Lehmann's bounds on two ¹Σ⁺ levels of He₂H³⁺ (line with spacings R and 5R/4, R = 1.25 bohr)

Two electrons move in the continuum around fixed nuclei: H, He(1) and He(2) lie on a line in that order, with spacings R and 5R/4, where R = 1.25. In atomic units Ĥ = h₁ + h₂ + 1/r₁₂, with h = −∇²/2 − 1/r_H − 2/r_He(1) − 2/r_He(2). Energies omit the nuclear repulsion, 2/1.25 + 4/1.5625 + 2/2.8125 ≈ 4.871. The point group is C∞v, of whose rotations about the z axis only multiples of 45° are used to sort the states. In the sector ¹Σ⁺ (totally symmetric), the levels are E₀ ≤ E₁ ≤ …, with each multiplet counted once. Enclose the lowest few together.

Energy bounds are rounded outwards (lower ones and ρ down, upper ones up), and certified gaps are rounded up. The height above E₀ and its percentage come from the printed bounds.

The states of h below −0.553 are counted by the eigenvalues above 1 of its Birman–Schwinger kernel. Expanding that in 1950 Sturmians, with a bound on the rest, shows that eigenvalue number 32 is at most 0.977, so there are only 31: 11×σ + 6×π + 3×δ + φ. Gaussian orbitals |i⟩ approximate those, and 5×σ + 3×π + δ more allow for correlation. Bounds on their residuals prove h ≥ Σ eᵢ|i⟩⟨i| − 0.553(1 − P), where P projects on all 44. These are the main ones used below, with their radius about the centre of charge, their mean inverse distance from each kind of centre (which shows where they sit) and their e:

orbital | √⟨r²⟩ | ⟨1/r_H⟩ | ⟨1/r_He(1)⟩ | ⟨1/r_He(2)⟩ | e
1σ | 0.959 | 0.69 | 1.76 | 0.97 | −4.184
2σ | 1.35 | 0.57 | 1.02 | 1.72 | −3.388
3σ | 1.92 | 1.23 | 0.87 | 0.51 | −2.104
4σ | 2.3 | 0.44 | 0.58 | 0.59 | −1.566
5σ | 2.9 | 0.34 | 0.48 | 0.61 | −1.349

Without repulsion a configuration has its bare energy, the sum of its e. A state with an electron outside P is only known to lie above −4.184 − 0.553 = −4.737, a ceiling on every bound from these orbitals. Bazley's projection restores part of the repulsion: by Cauchy–Schwarz, 1/r₁₂ is at least the operator that is (Q r₁₂ Q)⁻¹ on a set Q of configurations and 0 elsewhere, so that replacement lowers every level.

Alone in Q, a configuration is lifted by 1/⟨r₁₂⟩, which is less than its true ⟨1/r₁₂⟩, while the others stay at their bare energies. The lowest few are:

sector | configuration | bare | ⟨r₁₂⟩ | bare + 1/⟨r₁₂⟩ | ⟨1/r₁₂⟩
¹Σ⁺ | (1σ)² | −4.184 − 4.184 = −8.368 | 1.220 | −7.55 | 1.11
¹Σ⁺ | 1σ 2σ | −4.184 − 3.388 = −7.572 | 1.202 | −6.74 | 1.15
¹Σ⁺ | (2σ)² | −3.388 − 3.388 = −6.776 | 1.479 | −6.10 | 1.03
¹Σ⁺ | 1σ 3σ | −4.184 − 2.104 = −6.288 | 1.891 | −5.76 | 0.777
¹Σ⁺ | 1σ 4σ | −4.184 − 1.566 = −5.750 | 2.314 | −5.32 | 0.559
¹Σ⁺ | 1σ 5σ | −4.184 − 1.349 = −5.533 | 2.824 | −5.18 | 0.495
¹Σ⁺ | 2σ 3σ | −3.388 − 2.104 = −5.492 | 2.241 | −5.05 | 0.653

That projection supplies a ρ ≤ Eₙ. Take the lowest n Ritz functions ψ of K correlated Gaussians, with upper bounds λ and residuals r = (Ĥ − λ)ψ. If their matrix of (Ĥ − x)(Ĥ − ρ) has k negative eigenvalues, then at least k levels lie between x and ρ, so Eₙ₋ₖ > x. That is Lehmann's bound. Even with half its kinetic energy, h is certified to stay above −6.5. So with T the electrons' kinetic energy and any s > 0, Ĥ + c ≥ (T + s)/2 for c = 13 + s/2. Dividing the product by Ĥ + c gives a weighted bound, in which (ρ + c)μ takes the place of ‖r‖² when x is near λ, for a certified μ ≥ 2⟨r|(T + s)⁻¹|r⟩. For comparison, "one by one" estimates the gap from applying that to single functions from the top down, each taking as its ρ the better of the result for the level above and Bazley's bound on it.

¹Σ⁺ has 16·17/2 (σ⊗σ) + 9·10/2 (π⊗π) + 4·5/2 (δ⊗δ) + 1·2/2 (φ⊗φ) = 192 configurations. With Q made from the lowest orbitals:

orbitals | size of Q | E₀ ≥ | E₁ ≥ | E₂ ≥
1 | 1 | −7.572 | −7.549 | −6.776
2 | 3 | −7.525 | −6.701 | −6.288
3 | 6 | −7.504 | −6.696 | −5.993
5 | 7 | −7.498 | −6.696 | −5.992
8 | 13 | −7.493 | −6.683 | −5.981
13 | 22 | −7.488 | −6.662 | −5.971
18 | 47 | −7.483 | −6.656 | −5.964
31 | 94 | −7.479 | −6.648 | −5.958
37 | 134 | −7.467 | −6.611 | −5.930
44 | 192 | −7.441 | −6.580 | −5.900

Take n = 2, ρ = −5.9, s = 2 and c = 14. In brackets is each Ritz value's gap to its weighted lower bound, with both rounded outwards:

K | λ₀ | λ₁ | seconds
8 | −7.326 (1.443) | −6.413 (1.541) | 0.1
16 | −7.380 (0.297) | −6.490 (0.745) | 0.3
32 | −7.400 (0.064) | −6.512 (0.217) | 0.7
64 | −7.4042 (0.0097) | −6.518 (0.035) | 2.0
128 | −7.4048 (0.0011) | −6.5196 (0.0038) | 6.0
256 | −7.404956 (0.000095) | −6.51977 (0.00037) | 21

At K = 256, the certified gaps compare with the estimates from the matrix's diagonal alone:

level | ‖r‖²/(ρ − λ) | unweighted gap | μ(ρ + c)/(ρ − λ) | weighted gap | one by one
E₀ | 0.213/1.504956 ≈ 0.14 | 0.15 | 1.75×10⁻⁵·8.1/1.504956 ≈ 9.4×10⁻⁵ | 0.000095 | 0.00015
E₁ | 0.224/0.61977 ≈ 0.36 | 0.36 | 2.75×10⁻⁵·8.1/0.61977 ≈ 0.00036 | 0.00037 | 0.00036

level | leading configurations (uncertified) | best enclosure | height above E₀
E₀ | (1σ)² 91% | [−7.405051, −7.404956] | —
E₁ | 1σ 2σ 88% | [−6.52014, −6.51977] | [0.884816, 0.885281] (±0.026%)